Driven Jaynes–Cummings model with a Stark term: second level of a sector

A doublet (σz = ±1, σ₊ = σ₋† = |↑⟩⟨↓|) couples to an untruncated oscillator a. In units of a's quantum,
H = a†a + 2.5σz + 0.5σz a†a + (aσ₊ + a†σ₋) + 1.5(σ₊ + σ₋).
Enclose the second-lowest eigenvalue E among the states that H connects to |0,↓⟩ (no quanta).

Bounds are rounded outwards (lower ones down, upper ones up). Gaps come from the printed numbers.

aσ₊ annihilates |0,↓⟩, and σ₊ and a†σ₋ alternately generate |0,↓⟩, |0,↑⟩, |1,↓⟩, |1,↑⟩, |2,↓⟩, …. In this chain d(n) = ⟨n|H|n⟩ and β(n) = ⟨n−1|H|n⟩², counting sites from 0.
|j,↓⟩: d(2j) = j − 2.5 − 0.5j = 0.5j − 2.5, β(2j) = j.
|j,↑⟩: d(2j+1) = j + 2.5 + 0.5j = 1.5j + 2.5, β(2j+1) = 2.25.
Thus d = −2.5, 2.5, −2, 4, −1.5, 5.5, −1, 7, … and β = 0, 2.25, 1, 2.25, 2, 2.25, 3, 2.25, ….

For any weight q > 0, a link can lower the energy by at most qψ(n)² + (β/q)ψ(n−1)², by a completed square. So H ≥ diag R, with R(n) = d(n) − q(n) − β(n+1)/q(n+1) and q(0) = 0. For the tail, q(2j) = 0.32j and q(2j+1) = 4 give
R(2j) = 0.5j − 2.5 − 0.32j − 0.5625 = 0.18j − 3.0625,
R(2j+1) = 1.5j + 2.5 − 4 − 3.125 = 1.5j − 4.625.
Beyond site 9, R(n) ≥ R(10) = −2.1625 ≥ x = −2.577, so there the pivots of H − x, eliminated inwards by p(n) = d(n) − x − β(n+1)/p(n+1), are at least q(n). From q(10) = 1.6, rounding down:
p(9): 11.077 − 5/1.6 → 7.952
p(8): 2.077 − 2.25/7.952 → 1.794
p(7): 9.577 − 4/1.794 → 7.347
p(6): 1.577 − 2.25/7.347 → 1.27
p(5): 8.077 − 3/1.27 → 5.714
p(4): 1.077 − 2.25/5.714 → 0.683
p(3): 6.577 − 2/0.683 → 3.648
p(2): 0.577 − 2.25/3.648 → −0.04
p(1): 5.077 + 1/0.04 → 30.077
p(0): 0.077 − 2.25/30.077 → 0.002
With one negative pivot, Sylvester's law of inertia allows at most one level below x, so E ≥ −2.577.

Cutting the chain after site 9 can only raise each level (Ritz). At x = −2.575, rounding up:
p(9): 11.075 → 11.075
p(8): 2.075 − 2.25/11.075 → 1.872
p(7): 9.575 − 4/1.872 → 7.439
p(6): 1.575 − 2.25/7.439 → 1.273
p(5): 8.075 − 3/1.273 → 5.719
p(4): 1.075 − 2.25/5.719 → 0.682
p(3): 6.575 − 2/0.682 → 3.643
p(2): 0.575 − 2.25/3.643 → −0.042
p(1): 5.075 + 1/0.042 → 28.885
p(0): 0.075 − 2.25/28.885 → −0.002
Two are negative, so E < −2.575.

Likewise, with more digits and enough sites to converge, for levels 1 to 3:
level | uncoupled | lower | upper
1 | −2.5 | −3.0605 | −3.0604
2 | −2 | −2.5762 | −2.5761
3 | −1.5 | −2.1127 | −2.1126
Levels 2 and 3 stay at least 0.463 apart.

Levels 1 to 3 have the mean spacing D ≈ 0.474. Each row is a separate certificate, whose pivots keep more digits than the worked ones.
last site kept | lower (pivots) | upper (chain cut there) | gap/D | time
1 | −3.13 (tail) | 2.92 | 13 | 3 ms
3 | −2.71 (tail) | −2.39 | 0.68 | 2 ms
5 | −2.595 | −2.547 | 0.10 | 2 ms
7 | −2.5778 | −2.5739 | 0.0082 | 3 ms
10 | −2.576205 | −2.576177 | 5.9e-5 | 3 ms
13 | −2.576185988 | −2.576185959 | 6.1e-8 | 3 ms
(tail): set by the least R further out.

The uncertified eigenvector's largest weights are 37% on |1,↓⟩, 27% on |2,↓⟩ and 24% on |0,↓⟩, with ⟨a†a⟩ ≈ 1.12 and ⟨σz⟩ ≈ −0.833.